Ising model on the square bilayer, with J₁, J₁′, J₂, J₄ and h

The infinite square bilayer consists of the integer points (x, y, z) with z = 0 or 1, with metric R² = x² + y² + z². Each site has a spin σ = ±1, and H = Σ J σᵢσⱼ − Σ h σᵢ, counting each pair once, with couplings labelled by symmetry class.

class | R² | example | pairs per site
1 | 1 | (0,0,0) to (1,0,0), Δz = 0 | 2
1′ | 1 | (0,0,0) to (0,0,1), Δz = ±1 | 1/2
2 | 2 | (0,0,0) to (1,0,1), Δz = ±1 | 2
4 | 4 | (0,0,0) to (2,0,0) | 2

Bound the ground-state energy per site, E₀, for (J₁, J₁′, J₂, J₄, h) = (−10, 7, 8, 7, 35), (4, 3, 1, 1, 22), (3, −1, −1, 3, 14), (3, 3, 1, −1, 16), (5, 5, 1, 3, 3) and (−3, 1, 1, 1, 1).

With spatial averages M = ⟨σ⟩ and C = ⟨σᵢσⱼ⟩, the energy per site is E = 2J₁C₁ + (1/2)J₁′C₁′ + 2J₂C₂ + 2J₄C₄ − hM. An inequality that holds in every state of a small cluster can be averaged over all the cluster's symmetry images. That makes it a linear constraint on these moments in any configuration, periodic or not. Below, a, b, c, … are the values on a cluster's sites, in order, and brackets give the classes of their pairs. Each step adds a constraint that the last optimum violates, and minimizes E again. The steps were picked from a wider search, with the final certificate known.

For (−10, 7, 8, 7, 35), E = −35M − 20C₁ + (7/2)C₁′ + 16C₂ + 14C₄. Term by term, E ≥ −177/2 at the moments (M, C₁, C₁′, C₂, C₄) = (1, 1, −1, −1, −1).
On the pair a (0,0,0), b (1,0,1) [in class 2], L₁ = ⟨(1−a)(1−b)⟩ = 1 − 2M + C₂ ≥ 0. It was −2 at the last optimum; now linear programming gives E ≥ −113/2 at (1, 1, −1, 1, −1).
On (0,0,0), (2,0,0) [in class 4], L₂ = ⟨(1−a)(1−b)⟩ = 1 − 2M + C₄ ≥ 0. It was −2; now E ≥ −107/2 at (0, 1, −1, −1, −1).
On the straight row a (0,0,0), b (1,0,0), c (2,0,0) [ab, bc in class 1; ac in 4], ⟨(a−b+c)²⟩ = 3 − 4C₁ + 2C₄ ≥ 1, as the sum is odd, so L₃ = 1 − 2C₁ + C₄ ≥ 0. It was −2; now E ≥ −67/2 at (0, 0, −1, −1, −1).
On (0,0,0), (2,0,0), (1,0,1) [ac, bc in 2; ab in 4], (a+b+c)² ≥ 1 gives L₄ = 1 + 2C₂ + C₄ ≥ 0. It was −2; now E ≥ −191/6 at (1/3, 1/3, −1, −1/3, −1/3).
On (0,0,0), (0,0,1) [in class 1′], L₅ = ⟨(1−a)(1−b)⟩ = 1 − 2M + C₁′ ≥ 0. It was −2/3; now E ≥ −59/2 at (1/3, 1/3, −1/3, −1/3, −1/3).
The certificate is E + 59/2 = 12L₁ + 2L₂ + 10L₃ + 2L₄ + (7/2)L₅, in which no term is negative. From above, a search of periodic cells suggests σ = −1 only where x − y + 3z ≡ 0, 1 mod 6 (12-site cell). Per cell 8 of 24, 4 of 6, 16 of 24 and 16 of 24 pairs are antiparallel, which matches the optimum, so E₀ = −59/2.
Relative to the ordering energy (a uniformly random configuration’s energy minus this one’s), 59/2, the gap went 200%, 92%, 81%, 14%, 7.9%, 0, and dropping one constraint reopens it to 81% (L₁), 6.8% (L₂), 45% (L₃), 14% (L₄) or 7.9% (L₅). The simpler choice of σ = −1 only where z ≡ 1 mod 2 (2-site cell) has moments (0, 1, −1, −1, 1), so the certificate's nonzero term is L₂ = 2, and it lies 2·2 = 4 above the lower bound.

For (4, 3, 1, 1, 22), E = −22M + 8C₁ + (3/2)C₁′ + 2C₂ + 2C₄. With L₁ to L₅, E ≥ −49/2 at (1, −1, 1, 1, 1).
On (0,0,0), (1,0,0) [in class 1], L₆ = ⟨(1−a)(1−b)⟩ = 1 − 2M + C₁ ≥ 0. It was −2; now E ≥ −71/6 at (1/3, −1/3, −1/3, −1/3, −1/3).
On the square a (0,0,0), b (1,0,0), c (0,0,1), d (1,0,1) [ab, cd in 1; ac, bd in 1′; ad, bc in 2], ⟨(a+b+c+d−1)²⟩ = 5 − 8M + 4C₁ + 4C₁′ + 4C₂ ≥ 1, so L₇ = 1 − 2M + C₁ + C₁′ + C₂ ≥ 0. It was −2/3; now E ≥ −11 at (1/2, 0, 0, 0, 0).
The certificate is E + 11 = (3/4)L₁ + 2L₂ + (1/4)L₅ + (27/4)L₆ + (5/4)L₇. Take σ = −1 only where x − y + 2z ≡ 0 mod 4 (8-site cell). Per cell 8 of 16, 2 of 4, 8 of 16 and 8 of 16 pairs are antiparallel, which matches the optimum, so E₀ = −11.
Relative to the ordering energy, 11, the gap went 123%, 7.6%, 0, and dropping one constraint reopens it to 14% (L₁), 18% (L₂), 4.5% (L₅), 123% (L₆) or 7.6% (L₇). For general couplings the multipliers are (4J₂ + h − 4J₁ − J₁′ − 4J₄)/4 on L₁, 2J₄ on L₂, (J₁′ + h − 4J₁ − 4J₂ − 4J₄)/4 on L₅, (4J₁ − J₁′ − 4J₂ − 4J₄ + h)/4 on L₆ and (4J₁ + J₁′ + 4J₂ + 4J₄ − h)/4 on L₇. Varying J₄ alone, the proof holds for 0 ≤ J₄ ≤ 5/4. Below 0 the structure is beaten by σ = −1 only at (0,0,0), with periods (1,1,0), (1,−1,0) (4-site cell), with moments (1/2, 0, 0, 0, 1).

For (3, −1, −1, 3, 14), E = −14M + 6C₁ − (1/2)C₁′ − 2C₂ + 6C₄. With L₁ to L₇, E ≥ −29/2 at (0, −1, 1, 1, −1).
On the sites of L₃, (a+b+c)² ≥ 1 gives L₈ = 1 + 2C₁ + C₄ ≥ 0. It was −2; now E ≥ −67/6 at (1/3, −1/3, 1, 1, −1/3).
On the sites of L₄, (a+b−c)² ≥ 1 gives L₉ = 1 − 2C₂ + C₄ ≥ 0. It was −4/3; now E ≥ −59/6 at (1/3, −1/3, 1, 1/3, −1/3).
On (0,0,0), (1,0,0), (0,0,1) [ab in 1; ac in 1′; bc in 2], (a+b−c)² ≥ 1 gives L₁₀ = 1 + C₁ − C₁′ − C₂ ≥ 0. It was −2/3; now E ≥ −19/2 at (1/3, −1/3, 1/3, 1/3, −1/3).
On a (−1,0,0), b (0,0,0), c (1,0,0), d (0,0,1) [ab, bc in 1; bd in 1′; ad, cd in 2; ac in 4], ⟨(a+b+c−d−1)²⟩ = 5 − 4M + 4C₁ − 2C₁′ − 4C₂ + 2C₄ ≥ 1, so L₁₁ = 2 − 2M + 2C₁ − C₁′ − 2C₂ + C₄ ≥ 0. It was −2/3; now E ≥ −55/6 at (1/3, −1/3, −1/3, 1/3, −1/3).
The certificate is E + 55/6 = (23/6)L₂ + (2/3)L₆ + L₇ + (2/3)L₈ + (3/2)L₁₁. Take σ = −1 only where x − y + z ≡ 0 mod 3 (6-site cell). Per cell 8 of 12, 2 of 3, 4 of 12 and 8 of 12 pairs are antiparallel, which matches the optimum, so E₀ = −55/6.
Relative to the ordering energy, 55/6, the gap went 58%, 22%, 7.3%, 3.6%, 0, and dropping one constraint reopens it to 42% (L₂), 2.1% (L₆), 7.3% (L₈) or 3.6% (L₁₁). Dropping just L₇ costs nothing. For general couplings the multipliers are (4J₂ + 8J₄ + h − 4J₁ − J₁′)/6 on L₂, (2J₁ − 4J₁′ + 10J₂ − 4J₄ + h)/3 on L₆, J₁′ − 2J₂ on L₇, (4J₁ − 2J₁′ + 8J₂ + 4J₄ − h)/6 on L₈ and (J₁′ − 4J₂)/2 on L₁₁. Varying h alone, the proof holds for 12 ≤ h ≤ 18.

For (3, 3, 1, −1, 16), E = −16M + 6C₁ + (3/2)C₁′ + 2C₂ − 2C₄. With L₁ to L₁₁, E ≥ −10 at (1/2, 0, 0, 0, 1).
The certificate is E + 10 = (5/4)L₁ + (3/4)L₅ + (21/4)L₆ + (3/4)L₇ + 2(1 − C₄). Take σ = −1 only at (0,0,0), with periods (1,1,0), (1,−1,0) (4-site cell). Per cell 4 of 8, 1 of 2, 4 of 8 and 0 of 8 pairs are antiparallel, which matches the optimum, so E₀ = −10.
Relative to the ordering energy, 10, dropping one constraint reopens the gap to 25% (L₁), 15% (L₅), 35% (L₆) or 15% (L₇). As C₁′ = −(1/2)L₁ + (1/2)L₅ − (1/2)L₆ + (1/2)L₇, any configuration within ε of E₀ has −(2/5)ε ≤ C₁′ ≤ (2/3)ε.

For (5, 5, 1, 3, 3), E = −3M + 10C₁ + (5/2)C₁′ + 2C₂ + 6C₄. With L₁ to L₁₁, E ≥ −17/2 at (0, 0, −1, 0, −1).
The certificate is E + 17/2 = (1/4)L₄ + (3/2)L₇ + (17/4)L₈ + (1 + C₁′) + (3/2)(1 + C₄). Take σ = −1 only where x − y + 2z ≡ 0, 1 mod 4 (8-site cell). Per cell 8 of 16, 4 of 4, 8 of 16 and 16 of 16 pairs are antiparallel, which matches the optimum, so E₀ = −17/2.
Relative to the ordering energy, 17/2, dropping one constraint reopens the gap to 5.9% (L₄) or 100% (L₈). Dropping just L₇ costs nothing. As M = (1/4)L₄ − (1/2)L₇ + (1/4)L₈ + (1/2)(1 + C₁′) − (1/2)(1 + C₄), any configuration within ε of E₀ has −(1/3)ε ≤ M ≤ ε.

For (−3, 1, 1, 1, 1), E = −M − 6C₁ + (1/2)C₁′ + 2C₂ + 2C₄. With L₁ to L₁₁, E ≥ −13/2 at (0, 1, −1, −1, 1).
The certificate is E + 13/2 = (1/2)L₁ + 2L₃ + 2(1 − C₁) + (1/2)(1 + C₁′) + (3/2)(1 + C₂). Take σ = −1 only where z ≡ 1 mod 2 (2-site cell). Per cell 0 of 4, 1 of 1, 4 of 4 and 0 of 4 pairs are antiparallel, which matches the optimum, so E₀ = −13/2.
Relative to the ordering energy, 13/2, dropping one constraint reopens the gap to 31% (L₃). Dropping just L₁ costs nothing. For general couplings the multipliers are h/2 on L₁, 2J₄ on L₃, −2J₁ − 4J₄ on (1 − C₁), J₁′/2 on (1 + C₁′) and (4J₂ − h)/2 on (1 + C₂). Varying h alone, the proof holds for 0 ≤ h ≤ 4.

The searches whose results were kept took 0.3 s.